Which of P, Q, G, T1 and T2 are needed: 8 electrons in 6 orbitals of peroxynitrous acid with its O1–O2–N–O4 dihedral at 180°

Peroxynitrous acid (HNO₃, SMILES OON=O, with its heavy atoms numbered from the left), turned about its O2–N bond so that the dihedral O1–O2–N–O4 is 180° (from 0°). Bond lengths in Å: O1–O2 1.56; N–O4 1.18. We keep 8 electrons in 6 localized RHF/6-31G orbitals, and freeze the other 24. Filled in the mean field: 1 = s(O4), 2 = σ(O1–O2), 3 = sp(N), 4 = π(N–O4). Empty: 5 = σ*(O1–O2), 6 = π*(N–O4).

H = Σ h_pq E_pq + ½ Σ (pq|rs)(E_pq E_rs − δ_qr E_ps), where E_pq = a_p†a_q + b_p†b_q, and a and b annihilate up and down electrons. Our bounds are for this finite model, defined by these rounded integrals, with h_pq = h_qp, (pq|rs) = (qp|rs) = (rs|pq) and all others zero. Repulsion integrals under 2 were replaced by their mean field. All energies are in millihartree.
h11 = −3944, h22 = −3003, h33 = −3557, h44 = −3647, h55 = −2300, h66 = −3348, h12 = −36, h13 = 23, h15 = −29, h23 = −104, h25 = 340, h35 = −109, h46 = 40
(11|11) = 865, (11|22) = 182, (11|33) = 309, (11|44) = 602, (11|55) = 177, (11|66) = 478, (22|22) = 691, (22|33) = 312, (22|44) = 230, (22|55) = 645, (22|66) = 313, (33|33) = 817, (33|44) = 441, (33|55) = 291, (33|66) = 558, (44|44) = 598, (44|55) = 218, (44|66) = 539, (55|55) = 677, (55|66) = 290, (66|66) = 591
(14|14) = 81, (15|15) = 3, (16|16) = 52, (23|23) = 4, (25|25) = 220, (26|26) = 6, (34|34) = 24, (35|35) = 14, (36|36) = 53, (46|46) = 168, (56|56) = 5
(11|12) = −3, (11|15) = 32, (11|23) = 4, (11|25) = −33, (11|35) = 17, (11|46) = −198, (22|12) = 4, (22|13) = 2, (22|15) = −20, (22|25) = −66, (22|35) = −34, (22|46) = 57, (33|12) = 8, (33|13) = −9, (33|23) = 8, (33|25) = −57, (33|35) = 68, (33|46) = 146, (44|12) = 5, (44|13) = −7, (44|15) = 13, (44|23) = 6, (44|25) = −46, (44|35) = 28, (44|46) = −76, (55|13) = 2, (55|15) = −22, (55|23) = −9, (55|25) = 27, (55|35) = −42, (55|46) = 49, (66|12) = 8, (66|13) = −7, (66|15) = 6, (66|23) = 10, (66|25) = −77, (66|35) = 35, (66|46) = 43
(12|25) = −10, (12|46) = 3, (14|16) = −63, (14|36) = 4, (15|25) = −3, (15|35) = 2, (15|46) = −10, (16|26) = 2, (16|34) = −5, (16|36) = −10, (23|25) = −23, (23|35) = 2, (23|46) = 3, (24|36) = −2, (25|35) = −14, (25|46) = −17, (26|34) = −2, (26|36) = −4, (26|56) = −4, (34|36) = 35, (34|45) = 3, (34|56) = 4, (35|46) = 12, (36|45) = 4, (36|56) = 7

We want the energy E of the lowest singlet to within 0.2. In which order should the standard conditions be added, and which make others redundant? The variational 2-RDM (two-electron reduced density matrix) lower bound, or bootstrap, is a semidefinite program. Its unknowns are the one- and two-body moments (expectation values), and it minimizes ⟨H⟩ under conditions that the true state meets. The moments that it finds, the minimizer, need not be those of any state. They can be taken real, and averaged over spin rotations and the changes of orbitals' signs that leave H unchanged. They obey the sum rules ⟨N⟩ = 8, ⟨E_pq N⟩ = 8⟨E_pq⟩ and ⟨S²⟩ = 0, with ⟨b_p†a_q S₊⟩ = 0 since S₊ = Σ a_p†b_p annihilates a singlet. The usual conditions are ⟨O†O⟩ ≥ 0 for every O that removes two electrons (the P condition), adds two (Q) or moves one (G), and each splits into a singlet and a triplet block by the spin of O. We start with Q alone. We leave aside doublet T2, which is by far the largest block. At each step we try several further conditions, and keep the cheapest that meets the target, or else the cheapest that gains at least half as much as the best.

For orbital 1, say, α1 = a1†a1, β1 = b1†b1, α1′ = 1 − α1, n1 = E11, m1 = 2 − n1, S1 is its spin, and d1 projects on double occupation. A configuration lists the number of electrons in each orbital. The upper bound comes from a trial state, here the lowest singlet eigenvector, at −17322.935. Its main configurations, with their weights rounded down, are 222200 92.5%, 222002 3.3%, 202220 3.0%, 222101 0.25%, 220202 0.24%, 211220 0.11%. Numbers are computed in floating point unless they are called proved. Proved bounds are rounded outwards. Unproved energies and gains can be off by 1 in their last digit, as we round them so that they add up. Working uses the printed numbers, an expectation value given without working uses the unrounded moments, and a 0 may be a small number rounded.

Step 1. Q alone gives −17981.114, which leaves a gap of 658.179. We show a few of the moments, rounded, in units of 10⁻³. We mostly pick ones that differ a lot from the trial state's, or that a test below depends on.
moment | meaning | trial state | minimizer
d5 | σ*(O1–O2) doubly occupied | 33 | −923
d6 | π*(N–O4) doubly occupied | 38 | −994
m2 | holes in σ(O1–O2) | 66 | 64
n5n6 | electrons in σ*(O1–O2) times electrons in π*(N–O4) | 7 | 1932
S5·S6 | spin correlation of σ*(O1–O2) and π*(N–O4) | 0 | −1442
E52 | an electron from σ(O1–O2) to σ*(O1–O2) | 38 | −340
E53 | an electron from sp(N) to σ*(O1–O2) | −12 | 151
Against the trial state, the minimizer changes the terms of H that move no electrons by −698.14. Among the others, it saves most on moving an electron from σ(O1–O2) to σ*(O1–O2) (−71.00), then an electron from sp(N) to σ*(O1–O2) (−25.01).

To find the numbered tests, we scan thousands of simple inequalities at the minimizer, and pick a few that it breaks, favouring short ones with a large estimated gain.

(1) X = α5 + β5 − α2′ takes integer values, so X(X − 1) ≥ 0.
⟨½X(X − 1)⟩ = ⟨α2′ − α2′α5 − α2′β5 + α5β5⟩ = 32 − 32 − 32 + (−923) = −955, which is impossible. The trial state gives 0.8.

(2) This tests the spins and occupations of σ*(O1–O2) and π*(N–O4) with the G operators u = a6†a5 and v = b6†b5.
⟨u†u⟩ = ⟨α5α6′⟩ = ⟨α5 − α5α6⟩ = 38 − 3 = 35
⟨v†v⟩ = ⟨β5β6′⟩ = ⟨β5 − β5β6⟩ = 38 − 3 = 35
⟨u†v⟩ = ⟨a5†b6†b5a6⟩ = 961
For O = u − v, ⟨O†O⟩ = 35 + 35 − 2(961) = −1852, which is impossible. The trial state gives 65.

Erdahl's T1 condition is ⟨O†O + OO†⟩ ≥ 0 for any sum O of products of three annihilators. The three-body terms cancel. T2 is like T1, but for products of a creator followed by two annihilators. Doublet or quartet limits O to that spin.
A condition's cost is its number of Lagrange multipliers: one for an equation or inequality, and r(r + 1)/2 for each spin block with r rows, which makes 2034 for P, Q and G. Its least eigenvalue is that of its matrix at the current minimizer, in the moments' units, with a row for each distinct product of operators. Its gain is the rise in the bound when we add it and solve again.
condition | cost | least eigenvalue | gain
singlet P | 231 | −996 | 622.820
triplet P | 120 | 0 | 0.000
singlet G | 666 | −1996 | 651.737
triplet G | 666 | −998 | 616.409
doublet T1 | 2485 | −998 | 655.927
quartet T1 | 210 | 0 | 0.000
quartet T2 | 4095 | −998 | 656.911
We keep singlet P, and the gap falls to 35.359.

Step 2.
moment | meaning | trial state | minimizer
m2n6 | holes in σ(O1–O2) times electrons in π*(N–O4) | 6 | 171
m4n5 | holes in π(N–O4) times electrons in σ*(O1–O2) | 6 | 180
E52² | a pair from σ(O1–O2) to σ*(O1–O2) | −350 | −452
E52E64 | electrons from σ(O1–O2) to σ*(O1–O2) and from π(N–O4) to π*(N–O4) | 37 | 726
E62E54 | electrons from σ(O1–O2) to π*(N–O4) and from π(N–O4) to σ*(O1–O2) | −15 | −477
With K = n5 + n6 electrons excited, ⟨K(K − 1)⟩/⟨K⟩ would be 1 for double excitations alone. It is 1.05 in the trial state and 2.84 in the minimizer, whose excitations come in larger bunches.

T2′ extends T2 by letting each of its two squares add its own single annihilators, on any of the same orbitals, to O.
(3) This tests the amplitude for moving a pair from π(N–O4) to π*(N–O4) with the T2′ operators u = a4†a2a6, v = α2′a5 and w = b6†a2b4, writing (u,v) for ⟨u†v + vu†⟩.
(u,u) = ⟨α2α4′α6 + α2′α4α6′⟩ = ⟨α2′ − α2′α4′ − α2′α6 + α4′α6⟩ = 43 − 42 − 43 + 47 = 5
(v,v) = ⟨α2′α5 + α2′α5′⟩ = ⟨α2′⟩ = 43
(w,w) = ⟨α2β4β6′ + α2′β4′β6⟩ = ⟨1 − α2′ − β4′ − β6 + α2′β4′ + α2′β6 + β4′β6⟩ = 1000 − 43 − 47 − 50 + 30 + 43 + 47 = 980
(u,v) = ⟨a2†a6†a5a4⟩ = −1
(u,w) = ⟨a6†b6†b4a4⟩ = −228
(v,w) = ⟨−a5†b6†b4a2⟩ = −162
For O = 5u + 2v + w, (O,O) = 25(5) + 4(43) + 980 + 20(−1) + 10(−228) + 4(−162) = −1671, which is impossible. The trial state gives 932.

(4) This tests the amplitude for moving a pair from π(N–O4) to π*(N–O4) with the G operators u = a2†a5, v = b4†b6 and w = a6†a4.
⟨u†u⟩ = ⟨α2′α5⟩ = 43
⟨v†v⟩ = ⟨β4′β6⟩ = 47
⟨w†w⟩ = ⟨α4α6′⟩ = ⟨1 − α4′ − α6 + α4′α6⟩ = 1000 − 47 − 50 + 47 = 950
⟨u†v⟩ = ⟨a2†b6†b4a5⟩ = 1
⟨u†w⟩ = ⟨a5†a6†a4a2⟩ = 201
⟨v†w⟩ = ⟨a6†b6†b4a4⟩ = −228
For O = 3u − 3v − w, ⟨O†O⟩ = 9(43) + 9(47) + 950 − 18(1) − 6(201) + 6(−228) = −832, which is impossible. The trial state gives 488.

condition | cost | least eigenvalue | gain
triplet P | 120 | 0.05 | 0.000
singlet G | 666 | −261 | 33.858
triplet G | 666 | −30 | 3.609
doublet T1 | 2485 | −113 | 33.150
quartet T1 | 210 | 0 | 0.000
quartet T2 | 4095 | −114 | 34.225
The last addition has cut the gain of triplet G from 616.409 to 3.609. We keep singlet G, and the gap falls to 1.501.

Step 3. The unit is now 10⁻⁴.
moment | meaning | trial state | minimizer
m2n6 | holes in σ(O1–O2) times electrons in π*(N–O4) | 63 | 907
m4n5 | holes in π(N–O4) times electrons in σ*(O1–O2) | 65 | 849
n5n6 | electrons in σ*(O1–O2) times electrons in π*(N–O4) | 69 | 942
E64² | a pair from π(N–O4) to π*(N–O4) | −3643 | −3699
E62E56 | electrons from σ(O1–O2) to π*(N–O4) and from π*(N–O4) to σ*(O1–O2) | −33 | 258
⟨K(K − 1)⟩/⟨K⟩ is 2.19, against 1.05 in the trial state.

(5) This tests the amplitude for moving an electron from σ(O1–O2) to σ*(O1–O2) with the T1 operators u = a2a4b6 and v = a4b5a6.
(u,u) = ⟨α2α4β6 + α2′α4′β6′⟩ = ⟨β6 + α2′α4′ − α2′β6 − α4′β6⟩ = 416 + 196 − 236 − 364 = 12
(v,v) = ⟨α4β5α6 + α4′β5′α6′⟩ = ⟨α4′ − α4′β5 − α4′α6 + β5α6⟩ = 380 − 223 − 380 + 248 = 25
(u,v) = ⟨a6†b5†b6a2⟩ = 94
For O = u − v, (O,O) = 12 + 25 − 2(94) = −151, which is impossible. The trial state gives 49.

(6) This tests the amplitude for moving a pair from σ(O1–O2) to σ*(O1–O2) with the G operators u = b2†a5, v = b6†a6 and w = b5†a2.
⟨u†u⟩ = ⟨β2′α5⟩ = 328
⟨v†v⟩ = ⟨α6β6′⟩ = ⟨α6 − α6β6⟩ = 416 − 393 = 23
⟨w†w⟩ = ⟨α2β5′⟩ = ⟨1 − α2′ − β5 + α2′β5⟩ = 10000 − 335 − 347 + 328 = 9646
⟨u†v⟩ = ⟨−a5†b6†b2a6⟩ = −94
⟨u†w⟩ = ⟨−a5†b5†b2a2⟩ = 1759
⟨v†w⟩ = ⟨−a6†b5†b6a2⟩ = −94
For O = 5u + 5v − w, ⟨O†O⟩ = 25(328) + 25(23) + 9646 + 50(−94) − 10(1759) − 10(−94) = −2929, which is impossible. The trial state gives 667.

condition | cost | least eigenvalue | gain
triplet P | 120 | 2.3 | 0.000
triplet G | 666 | −172 | 0.511
doublet T1 | 2485 | −186 | 1.120
quartet T1 | 210 | 0.18 | 0.000
quartet T2 | 4095 | −190 | 1.318
We keep quartet T2, and the gap falls to 0.183.

That meets the target. Have later blocks made earlier ones redundant? We try without each, as long as one of P, Q and G stays whole to keep the moments bounded.
without | cost saved | gap
singlet P | 231 | 0.229
singlet G | 666 | 1.134
quartet T2 | 4095 | 1.501
The target needs each of these.

We are left with singlet Q, triplet Q, singlet P, singlet G and quartet T2, which cost 5343 and leave 0.183. For comparison, P, Q and G leave 0.990, and all nine blocks leave 0.148. Adding all of T2′ to those, at a cost of 30201, would leave 0.009.

For the conditions that we kept, the Lagrange multipliers write H as a constant plus terms with nonnegative expectation values (a sum-of-squares certificate, too long to print). Rounding them and the trial state, checking in exact arithmetic and rounding the result outwards proves −17323.118 ≤ E ≤ −17322.935.
Evaluating the certificate in the trial state shows where the remaining gap is, rounded so as to add up: 0.026 in singlet Q, 0.003 in triplet Q, 0.010 in singlet P, 0.062 in singlet G and 0.082 in quartet T2.